# Finding the square that refutes an approximate density matrix: 2 electrons in 3 orbitals of Ti(CH₃)Cl₂⁺ with its Ti–C bond stretched to 2.35 Å

Ti(CH₃)Cl₂⁺, trigonal planar at the metal, with its Ti–C bond stretched from 2.08 to 2.35 Å. We keep 2 electrons in 3 localized RHF/def2-SVP orbitals, and freeze the other 62. Filled in the mean field: 1 = σ(Ti–C). Empty: 2 = σ*(Ti–C), 3 = sd(Ti).

H = Σ h_pq E_pq + ½ Σ (pq|rs) (E_pq E_rs − δ_qr E_ps), where E_pq = a†_p↑ a_q↑ + a†_p↓ a_q↓. It is defined by these rounded integrals, in units of 10 millihartree, with h_pq = h_qp and (pq|rs) = (qp|rs) = (rs|pq). Any others are zero.
h11 = −114, h22 = −85, h33 = −94, h13 = 1, h23 = 6
(11|11) = 47, (11|22) = 43, (11|33) = 36, (22|22) = 43, (22|33) = 36, (33|33) = 49
(12|12) = 15, (13|13) = 1, (23|23) = 1
(11|13) = −1, (11|23) = −3, (22|13) = −2, (22|23) = −2, (33|12) = 12, (33|13) = −3, (33|23) = −3
(12|13) = −2, (12|23) = −2, (13|23) = 1

Proved bounds are rounded outwards. Means, estimates and other approximate numbers below are rounded one at a time, so a list of them can miss its exact total in the last digit, and one that shows as zero may just be small.

Several common approximations to the lowest energy E of 2 electrons aren't the energy of any state, so they can fall below E. When one does, its one- and two-electron density matrices must give a negative mean to some operator that is really nonnegative. The aim is to find a simple one, a square |A|² = A†A, since the same squares are what a rigorous lower bound would need.

## A trial state

H is small enough to diagonalize numerically, so we use the ground state and its energy to choose a short trial state, allowing up to six configurations and 20 determinants in all. For an upper bound, mix these configurations, where |0↑↓⟩ means a†_2↑ a†_3↓ acting on the vacuum, and so on:
φ1 = |200⟩
φ2 = |020⟩
φ3 = |0↑↓⟩ − |0↓↑⟩
φ4 = |↑0↓⟩ − |↓0↑⟩
φ5 = |002⟩
The determinant |200⟩ has the energy −2·114 + 47 = −181. By the Slater–Condon rules, the lower triangle of ⟨φi|H + 181|φj⟩ is
φ1: 0
φ2: 15, 54
φ3: −4, 8, 78
φ4: 0, −4, 26, 20
φ5: 1, 1, 6, −4, 42
Take ψ = 50 φ1 − 14 φ2 + 6 φ3 − 7 φ4 − 2 φ5. Then ⟨ψ|H + 181|ψ⟩ = −13572 and ⟨ψ|ψ⟩ = 2870, so E ≤ −181 − 13572/2870 ≤ −185.72.

## Three approximations

For each excited configuration φk, let v be its matrix element with φ1, d its diagonal element in the matrix above, and s = ⟨φk|φk⟩. Second-order (Epstein–Nesbet) perturbation theory gives it the amplitude −v/d and lowers the energy by v²/d. Treating the excitations as independent solves each 2 × 2 problem with φ1 exactly, which lowers the energy by √((d/2s)² + v²/s) − d/2s. The coupled electron pair approximation CEPA(0) keeps the couplings between the excitations, and solves Σ_l K_kl t_l = −v_k, with K the excited configurations' block of the matrix above. Each excitation then lowers the energy by −v t. We confine all three methods to these configurations, which we picked from the single and double excitations of φ1 in the ground state.

| configuration | v | d | s | second order | independent | CEPA(0) t | −v t |
| --- | --- | --- | --- | --- | --- | --- | --- |
| φ2 | 15 | 54 | 1 | 4.17 | 3.89 | −0.334 | 5.01 |
| φ3 | −4 | 78 | 2 | 0.21 | 0.20 | 0.210 | 0.84 |
| φ4 | 0 | 20 | 2 | 0.00 | 0.00 | −0.356 | 0.00 |
| φ5 | 1 | 42 | 1 | 0.02 | 0.02 | −0.080 | 0.08 |

The energies are about −185.40 from second-order perturbation theory, −185.11 from independent excitations and −186.93 from CEPA(0). Diagonalizing gives E ≈ −185.74 (computed, not proved), so one of them is too low. Consider CEPA(0).

## Its density matrices

The linear equations make ⟨u|H − E₁|u⟩ stationary, for u = φ1 + Σ t φ and E₁ the energy of φ1, and its value is then Σ v t. So the method's energy is Σ w ⟨u|H|u⟩ for these unnormalized vectors u and weights w, with the amplitudes rounded:
u1 = φ1 − 0.334 φ2 + 0.21 φ3 − 0.356 φ4 − 0.08 φ5, with w = 1
u2 = φ1, with w = −0.459628
The last weight makes Σ w ⟨u|u⟩ = 1. With these rounded amplitudes, taking the means of all one- and two-electron operators by the same rule gives the energy −186.93 and the occupations (1.334, 0.311, 0.354), after rounding. Only φ1 has a negative weight. So a square can be negative only if it is smaller on u1 than on φ1, for their lengths.

## The search

Let P_pp = a_p↓ a_p↑ and P_pq = a_q↓ a_p↑ + a_p↓ a_q↑ remove singlet pairs, let R_pq = (√2 a_q↑ a_p↑, a_q↓ a_p↑ + a_q↑ a_p↓, √2 a_q↓ a_p↓) remove a triplet pair, and let S_pq = ½ a_p† σ a_q, with σ the Pauli matrices. Write P12 for P_pq with p = 1 and q = 2, and so on, and sum a vector's square over its components. Squares of the P and R make up the D condition, those of their adjoints the Q condition, and those of the E and S the G condition. In each of the six types P, R, P†, R†, E and S, start from an operator A that annihilates φ1, and an operator B that takes φ1, or another configuration, to the same place as A takes an excited configuration. The mean of |A + cB|² is least at c = −⟨A†B⟩/⟨B†B⟩, where it is ⟨A†A⟩ − ⟨A†B⟩²/⟨B†B⟩. To find such pairs, compute these means for every A that annihilates φ1 and every B of its type that doesn't, apart from the E_pp and S_pp.

Of the 27 pairs with |⟨A†B⟩| > 0.02 and ⟨B†B⟩ > 0.1, the table has the eight with the largest ⟨A†B⟩²/⟨B†B⟩, taking at most two of each type.

| A | B | ⟨A†A⟩ | ⟨A†B⟩ | ⟨B†B⟩ | least mean |
| --- | --- | --- | --- | --- | --- |
| P13 | P11 | 0.5069 | −0.7120 | 0.5404 | −0.4312 |
| P23 | P11 | 0.1764 | 0.4200 | 0.5404 | −0.1500 |
| P12† | P23† | 0.35447 | 0.65504 | 1.51062 | 0.0704 |
| P13† | P33† | 0.818256 | 0.712000 | 0.651928 | 0.0406 |
| R12† | R23† | 1.0634 | −1.9651 | 4.0026 | 0.0986 |
| E12 | E21 | 0.31131 | −0.66800 | 1.33422 | −0.0231 |
| E23 | E21 | 0.4427 | −0.6550 | 1.3342 | 0.1211 |
| S12 | S21 | 0.23348 | 0.50100 | 1.00066 | −0.0174 |

An operator can take part in several excitations, and then it needs a partner for each. So in each type, take up to ten operators from the leading pairs, and try every set of two to four of them that has an A and a B and is connected by means above 0.02 in size. The best set is the one whose matrix of means ⟨X†Y⟩ has the lowest eigenvalue, after a penalty for each extra operator. Of the 123 sets tried, here is the best in each type, unless it has only two operators, with the lower triangle of its matrix of means.

For adding a singlet pair:
P12†: 0.3545
P13†: 0.1739, 0.8183
P33†: 0.0000, 0.7120, 0.6519
P23†: 0.6550, −0.1495, 0.1403, 1.5106
Before rounding, its lowest eigenvalue is about −0.1615.

For adding a triplet pair:
R12†: 1.0634
R13†: 0.5216, 0.9339
R23†: −1.9651, 0.4486, 4.0026
Before rounding, its lowest eigenvalue is about −0.2871.

For moving an electron:
E12: 0.3113
E32: 0.0000, 0.3995
E21: −0.6680, 0.2378, 1.3342
E31: 0.4200, −0.2990, 0.0000, 1.5877
Before rounding, its lowest eigenvalue is about −0.1571.

For moving an electron with a spin matrix:
S12: 0.2335
S21: 0.5010, 1.0007
S31: −0.3150, 0.0000, 0.8106
Before rounding, its lowest eigenvalue is about −0.1027.

## A negative square

Among the best sets of each type, the most negative eigenvalue is about −0.2871, and comes from adding a triplet pair. Rounding its eigenvector gives the square
|R12† − 0.62 R13† + 0.52 R23†|²
Its matrix elements ⟨u|·|u⟩ in u1 and u2 are about 0.27065 and 1.62240. With their weights these add up to about −0.47505, and exact arithmetic confirms that the sum is negative. In ψ, which is a real state, the same square has the mean 0.77743.

## Result

So it is proved that no state, pure or mixed, has these density matrices: they break the Q condition. The lowest eigenvalues of the whole D, Q and G matrices, in these operators, are about −0.2338, −0.2871 and −0.3678. Imposing all three conditions and minimizing gives a lower bound of about −185.74 (computed, not proved), which rules out the approximate energy too, by 1.19.

# The same method for 8 electrons in 6 orbitals of the molecule CNC=S with its N–C3 bond stretched to 1.60 Å

The molecule C₂H₅NS (SMILES CNC=S, with its heavy atoms numbered from the left), with its N–C3 bond stretched from 1.33 to 1.60 Å. Its heavy atoms lie in the xy plane. Bond lengths in Å: C3–S 1.63. We keep 8 electrons in 6 localized RHF/6-31G orbitals, and freeze the other 32. Filled in the mean field: 1 = s(S), 2 = σ(N–C3), 3 = πz(C3–S), 4 = p(S). Empty: 5 = πz*(C3–S), 6 = σ*(N–C3). Only the repulsion integrals that round to at least 20 millihartree in size are kept, and the mean field of the others is included in h.

H = Σ h_pq E_pq + ½ Σ (pq|rs) (E_pq E_rs − δ_qr E_ps), where E_pq = a†_p↑ a_q↑ + a†_p↓ a_q↓. It is defined by these rounded integrals, in units of 5 millihartree, with h_pq = h_qp and (pq|rs) = (qp|rs) = (rs|pq). Any others are zero.
h11 = −643, h22 = −577, h33 = −564, h44 = −565, h55 = −510, h66 = −444, h12 = 4, h24 = 10, h26 = 37, h35 = 22, h46 = 4
(11|11) = 111, (11|22) = 40, (11|33) = 78, (11|44) = 91, (11|55) = 63, (11|66) = 44, (22|22) = 135, (22|33) = 57, (22|44) = 46, (22|55) = 80, (22|66) = 125, (33|33) = 80, (33|44) = 74, (33|55) = 75, (33|66) = 61, (44|44) = 91, (44|55) = 63, (44|66) = 50, (55|55) = 90, (55|66) = 86, (66|66) = 126
(13|13) = 12, (14|14) = 18, (15|15) = 7, (26|26) = 34, (34|34) = 4, (35|35) = 21, (56|56) = 5
(11|26) = −6, (11|35) = −21, (11|46) = −9, (22|26) = 10, (22|35) = 20, (22|46) = 11, (33|26) = −11, (33|35) = −4, (44|26) = −6, (44|35) = −13, (44|46) = −7, (55|26) = −14, (55|35) = 14, (66|35) = 22, (66|46) = 10
(13|15) = −9, (14|16) = −4, (24|26) = 5, (26|35) = −7, (35|46) = 6

Several common approximations to the lowest energy E of 8 electrons aren't the energy of any state, so they can fall below E.

## A trial state

H is small enough to diagonalize numerically, so we use the ground state and its energy to choose a short trial state, allowing up to six configurations and 20 determinants in all. For an upper bound, mix these configurations, where |22↑2↓0⟩ means a†_1↑ a†_1↓ a†_2↑ a†_2↓ a†_3↑ a†_4↑ a†_4↓ a†_5↓ acting on the vacuum, and so on:
φ1 = |222200⟩
φ2 = |202202⟩
φ3 = |220220⟩
φ4 = |22↑↑↓↓⟩ − |22↑↓↓↑⟩ − |22↓↑↑↓⟩ + |22↓↓↑↑⟩
φ5 = |2↑↑2↓↓⟩ − |2↑↓2↑↓⟩ − |2↓↑2↓↑⟩ + |2↓↓2↑↑⟩
φ6 = |22↑2↓0⟩ − |22↓2↑0⟩
The determinant |222200⟩ has the energy −2·643 − 2·577 − 2·564 − 2·565 + 111 + 135 + 80 + 91 + 4·40 + 4·78 + 4·91 + 4·57 + 4·46 + 4·74 − 2·12 − 2·18 − 2·4 = −2805. By the Slater–Condon rules, the lower triangle of ⟨φi|H + 2805|φj⟩ is
φ1: 0
φ2: 34, 305
φ3: 21, 0, 124
φ4: −24, 0, −24, 842
φ5: −28, −28, −28, 40, 1014
φ6: −2, 0, 34, 0, −8, 146
Take ψ = 100 φ1 − 11 φ2 − 16 φ3 + 2 φ4 + 2 φ5 + 5 φ6. Then ⟨ψ|H + 2805|ψ⟩ = −85797 and ⟨ψ|ψ⟩ = 10459, so E ≤ −2805 − 85797/10459 ≤ −2813.20.

## Three approximations

| configuration | v | d | s | second order | independent | CEPA(0) t | −v t |
| --- | --- | --- | --- | --- | --- | --- | --- |
| φ2 | 34 | 305 | 1 | 3.790 | 3.744 | −0.1097 | 3.730 |
| φ3 | 21 | 124 | 1 | 3.556 | 3.460 | −0.1759 | 3.694 |
| φ4 | −24 | 842 | 4 | 0.684 | 0.682 | 0.0226 | 0.542 |
| φ5 | −28 | 1014 | 4 | 0.773 | 0.771 | 0.0193 | 0.540 |
| φ6 | −2 | 146 | 2 | 0.027 | 0.027 | 0.0557 | 0.111 |

The energies are about −2813.83 from second-order perturbation theory, −2813.68 from independent excitations and −2813.62 from CEPA(0). Diagonalizing gives E ≈ −2813.58 (computed, not proved), so all three are too low. Consider second-order perturbation theory.

## Its density matrices

For u = φ1 + t φk, and E₁ the energy of φ1, ⟨u|H − E₁|u⟩ is 2tv + t²d, which is −v²/d at t = −v/d. So the method's energy is Σ w ⟨u|H|u⟩ for these unnormalized vectors u and weights w, with the amplitudes rounded:
u1 = φ1 − 0.111 φ2, with w = 1
u2 = φ1 − 0.169 φ3, with w = 1
u3 = φ1 + 0.029 φ4, with w = 1
u4 = φ1 + 0.028 φ5, with w = 1
u5 = φ1 + 0.014 φ6, with w = 1
u6 = φ1, with w = −4.047774
With these rounded amplitudes, taking the means of all one- and two-electron operators by the same rule gives the energy −2813.83 and the occupations (2.000, 1.972, 1.936, 1.997, 0.064, 0.031), after rounding. Only φ1 has a negative weight. So a square can be negative only if it is smaller on the other vectors, taken together, than on φ1, for their lengths.

## The search

Of the 46 pairs with |⟨A†B⟩| > 0.02 and ⟨B†B⟩ > 0.1, the table has the eight with the largest ⟨A†B⟩²/⟨B†B⟩, taking at most two of each type.

| A | B | ⟨A†A⟩ | ⟨A†B⟩ | ⟨B†B⟩ | least mean |
| --- | --- | --- | --- | --- | --- |
| P55 | P33 | 0.0286 | −0.1690 | 0.9645 | −0.0010 |
| P66 | P22 | 0.0123 | −0.1110 | 0.9845 | −0.0002 |
| P22† | P66† | 0.01232 | −0.11100 | 0.98118 | −0.0002 |
| P33† | P55† | 0.0286 | −0.1690 | 0.9645 | −0.0010 |
| E26 | E62 | 0.0309 | −0.2220 | 1.9720 | 0.0059 |
| E35 | E53 | 0.0709 | −0.3380 | 1.9429 | 0.0121 |
| S26 | S62 | 0.0185 | 0.1665 | 1.4743 | −0.0003 |
| S35 | S53 | 0.0428 | 0.2535 | 1.4468 | −0.0016 |

Of the 73 sets tried, here is the best in each type, unless it has only two operators, with the lower triangle of its matrix of means.

For removing a singlet pair:
P55: 0.0286
P35: 0.0000, 0.0138
P33: −0.1690, 0.0280, 0.9645
Before rounding, its lowest eigenvalue is about −0.0025.

For removing a triplet pair:
R56: 0.0098
R23: −0.1680, 5.7293
R34: −0.1740, 0.0000, 5.8029
Before rounding, its lowest eigenvalue is about −0.0004.

For adding a singlet pair:
P33†: 0.0286
P35†: 0.0000, 0.0138
P55†: −0.1690, −0.0280, 0.9645
Before rounding, its lowest eigenvalue is about −0.0025.

For adding a triplet pair:
R23†: 0.0047
R34†: 0.0000, 0.0050
R56†: −0.1680, −0.1740, 5.7243
Before rounding, its lowest eigenvalue is about −0.0053.

For moving an electron:
E26: 0.0309
E35: 0.0000, 0.0709
E53: 0.1120, −0.3380, 1.9429
E62: −0.2220, 0.1120, 0.0000, 1.9720
Before rounding, its lowest eigenvalue is about −0.0285.

## A negative square

Among the best sets of each type, the most negative eigenvalue is about −0.0285, and comes from moving an electron. Rounding its eigenvector gives the square
|E26 − 0.9 E35 − 0.21 E53 + 0.16 E62|²
Its matrix elements ⟨u|·|u⟩ in u1, u2, u3, u4, u5 and u6 are about 0.09409, 0.05937, 0.14523, 0.07189, 0.14009 and 0.13940. With their weights these add up to about −0.05359, and exact arithmetic confirms that the sum is negative. In ψ, which is a real state, the same square has the mean 0.01661.

## Result

So it is proved that no state, pure or mixed, has these density matrices: they break the G condition. The lowest eigenvalues of the whole D, Q and G matrices, in these operators, are about −0.0025, −0.0054 and −0.0407. Imposing all three conditions and minimizing gives a lower bound of about −2813.77 (computed, not proved), which rules out the approximate energy too, by 0.06.

# The same method for 8 electrons in 6 orbitals of the molecule CNC=S with its N–C3 bond stretched to 2.80 Å

The molecule C₂H₅NS (SMILES CNC=S, with its heavy atoms numbered from the left), with its N–C3 bond stretched from 1.33 to 2.80 Å. Its heavy atoms lie in the xy plane. Bond lengths in Å: C3–S 1.63. We keep 8 electrons in 6 localized RHF/6-31G orbitals, and freeze the other 32. Filled in the mean field: 1 = s(S), 2 = σ(N–C3), 3 = πz(C3–S), 4 = p(S). Empty: 5 = πz*(C3–S), 6 = σ*(N–C3–S). Only the repulsion integrals that round to at least 20 millihartree in size are kept, and the mean field of the others is included in h.

H = Σ h_pq E_pq + ½ Σ (pq|rs) (E_pq E_rs − δ_qr E_ps), where E_pq = a†_p↑ a_q↑ + a†_p↓ a_q↓. It is defined by these rounded integrals, in units of 5 millihartree, with h_pq = h_qp and (pq|rs) = (qp|rs) = (rs|pq). Any others are zero.
h11 = −639, h22 = −405, h33 = −549, h44 = −549, h55 = −493, h66 = −410, h12 = 9, h16 = 5, h24 = 41, h26 = 64, h35 = 33, h46 = 40
(11|11) = 111, (11|22) = 35, (11|33) = 78, (11|44) = 87, (11|55) = 66, (11|66) = 46, (22|22) = 80, (22|33) = 47, (22|44) = 44, (22|55) = 58, (22|66) = 80, (33|33) = 80, (33|44) = 72, (33|55) = 78, (33|66) = 55, (44|44) = 84, (44|55) = 65, (44|66) = 53, (55|55) = 94, (55|66) = 68, (66|66) = 86
(13|13) = 12, (14|14) = 16, (15|15) = 8, (16|16) = 4, (24|24) = 5, (26|26) = 32, (34|34) = 4, (35|35) = 24, (46|46) = 11
(11|16) = −5, (11|24) = −4, (11|26) = −9, (11|35) = −22, (11|46) = −19, (22|26) = 6, (22|35) = 13, (22|46) = 14, (33|24) = −7, (33|26) = −16, (33|35) = −4, (33|46) = −6, (44|24) = −5, (44|26) = −10, (44|35) = −11, (44|46) = −13, (55|24) = −10, (55|26) = −24, (55|35) = 15, (66|35) = 13, (66|46) = 12
(13|15) = −9, (14|16) = −7, (24|26) = 11, (26|35) = −9, (35|46) = 11

Several common approximations to the lowest energy E of 8 electrons aren't the energy of any state, so they can fall below E.

## A trial state

H is small enough to diagonalize numerically, so we use the ground state and its energy to choose a short trial state, allowing up to six configurations and 20 determinants in all. For an upper bound, mix these configurations, where |22↑2↓0⟩ means a†_1↑ a†_1↓ a†_2↑ a†_2↓ a†_3↑ a†_4↑ a†_4↓ a†_5↓ acting on the vacuum, and so on:
φ1 = |222200⟩
φ2 = |202202⟩
φ3 = |220220⟩
φ4 = |22↑↑↓↓⟩ − |22↑↓↓↑⟩ − |22↓↑↑↓⟩ + |22↓↓↑↑⟩
φ5 = |22↑2↓0⟩ − |22↓2↑0⟩
φ6 = |2↑↑2↓↓⟩ − |2↑↓2↑↓⟩ − |2↓↑2↓↑⟩ + |2↓↓2↑↑⟩
The determinant |222200⟩ has the energy −2·639 − 2·405 − 2·549 − 2·549 + 111 + 80 + 80 + 84 + 4·35 + 4·78 + 4·87 + 4·47 + 4·44 + 4·72 − 2·12 − 2·16 − 2·5 − 2·4 = −2551. By the Slater–Condon rules, the lower triangle of ⟨φi|H + 2551|φj⟩ is
φ1: 0
φ2: 32, 88
φ3: 24, 0, 110
φ4: −44, 0, −44, 608
φ5: −4, 0, 34, −28, 140
φ6: −36, −36, −36, 44, −32, 580
Take ψ = 100 φ1 − 29 φ2 − 18 φ3 + 5 φ4 + 7 φ5 + 3 φ6. Then ⟨ψ|H + 2551|ψ⟩ = −198752 and ⟨ψ|ψ⟩ = 11399, so E ≤ −2551 − 198752/11399 ≤ −2568.43.

## Three approximations

| configuration | v | d | s | second order | independent | CEPA(0) t | −v t |
| --- | --- | --- | --- | --- | --- | --- | --- |
| φ2 | 32 | 88 | 1 | 11.6364 | 10.4059 | −0.352275 | 11.2728 |
| φ3 | 24 | 110 | 1 | 5.2364 | 5.0083 | −0.2160521 | 5.1853 |
| φ4 | −44 | 608 | 4 | 3.1842 | 3.1202 | 0.059294 | 2.6089 |
| φ5 | −4 | 140 | 2 | 0.1143 | 0.1141 | 0.09925 | 0.3970 |
| φ6 | −36 | 580 | 4 | 2.2345 | 2.2011 | 0.027771 | 0.9998 |

The energies are about −2573.41 from second-order perturbation theory, −2571.85 from independent excitations and −2571.46 from CEPA(0). Diagonalizing gives E ≈ −2571.40 (computed, not proved), so all three are too low. Consider independent excitations.

## Its density matrices

For u = φ1 + t φk, and E₁ the energy of φ1, ⟨u|H − E₁|u⟩ is 2tv + t²d. Dividing by ⟨u|u⟩ and minimizing solves the 2 × 2 problem. So the method's energy is Σ w ⟨u|H|u⟩ for these unnormalized vectors u and weights w, with the amplitudes rounded:
u1 = φ1 − 0.325 φ2, with w = 1/1.105625
u2 = φ1 − 0.209 φ3, with w = 1/1.043681
u3 = φ1 + 0.071 φ4, with w = 1/1.020164
u4 = φ1 + 0.029 φ5, with w = 1/1.001682
u5 = φ1 + 0.061 φ6, with w = 1/1.014884
u6 = φ1, with w = −4
With these rounded amplitudes, taking the means of all one- and two-electron operators by the same rule gives the energy −2571.85 and the occupations (2.000, 1.794, 1.880, 1.980, 0.120, 0.225), after rounding. Only φ1 has a negative weight. So a square can be negative only if it is smaller on the other vectors, taken together, than on φ1, for their lengths.

## The search

Of the 46 pairs with |⟨A†B⟩| > 0.02 and ⟨B†B⟩ > 0.1, the table has the eight with the largest ⟨A†B⟩²/⟨B†B⟩, taking at most two of each type.

| A | B | ⟨A†A⟩ | ⟨A†B⟩ | ⟨B†B⟩ | least mean |
| --- | --- | --- | --- | --- | --- |
| P55 | P33 | 0.0419 | −0.2003 | 0.9220 | −0.0016 |
| P66 | P22 | 0.0955 | −0.2940 | 0.8898 | −0.0016 |
| P22† | P66† | 0.09553 | −0.29395 | 0.87003 | −0.0038 |
| P33† | P55† | 0.0419 | −0.2003 | 0.9220 | −0.0016 |
| E26 | E62 | 0.2204 | −0.5879 | 1.7892 | 0.0272 |
| E35 | E53 | 0.1559 | −0.4005 | 1.9163 | 0.0722 |
| S26 | S62 | 0.1433 | 0.4409 | 1.3199 | −0.0040 |
| S35 | S53 | 0.06278 | 0.30038 | 1.38306 | −0.0025 |

Of the 73 sets tried, here is the best in each type, unless it has only two operators, with the lower triangle of its matrix of means.

For removing a singlet pair:
P55: 0.0419
P35: 0.0000, 0.0722
P33: −0.2003, 0.0579, 0.9220
Before rounding, its lowest eigenvalue is about −0.0036.

For removing a triplet pair:
R56: 0.0516
R23: −0.3606, 5.0453
R34: −0.4176, 0.0000, 5.6109
Before rounding, its lowest eigenvalue is about −0.0052.

For adding a singlet pair:
P23†: 0.0073
P34†: 0.0000, 0.0099
P56†: 0.1202, −0.1392, 1.6719
Before rounding, its lowest eigenvalue is about −0.0114.

For adding a triplet pair:
R23†: 0.0220
R34†: 0.0000, 0.0296
R56†: −0.3606, −0.4176, 5.0157
Before rounding, its lowest eigenvalue is about −0.0341.

For moving an electron:
E26: 0.2204
E35: 0.0000, 0.1559
E53: 0.2404, −0.4005, 1.9163
E62: −0.5879, 0.2404, 0.0000, 1.7892
Before rounding, its lowest eigenvalue is about −0.0971.

For moving an electron with a spin matrix:
S25: 0.0055
S45: 0.0000, 0.0074
S63: −0.0902, 0.1044, 1.2539
Before rounding, its lowest eigenvalue is about −0.0085.

## A negative square

Among the best sets of each type, the most negative eigenvalue is about −0.0971, and comes from moving an electron. Rounding its eigenvector gives the square
|E26 − 0.86 E35 − 0.29 E53 + 0.42 E62|²
Its matrix elements ⟨u|·|u⟩ in u1, u2, u3, u4, u5 and u6 are about 0.20402, 0.39253, 0.55778, 0.52436, 0.26275 and 0.52100. With their weights these add up to about −0.19424, and exact arithmetic confirms that the sum is negative. In ψ, which is a real state, the same square has the mean 0.09004.

## Result

So it is proved that no state, pure or mixed, has these density matrices: they break the G condition. The lowest eigenvalues of the whole D, Q and G matrices, in these operators, are about −0.0061, −0.0352 and −0.1404. Imposing all three conditions and minimizing gives a lower bound of about −2571.95 (computed, not proved), which is 0.10 below the approximate energy. So these squares rule out the method's density matrices, but this bound doesn't rule out its energy.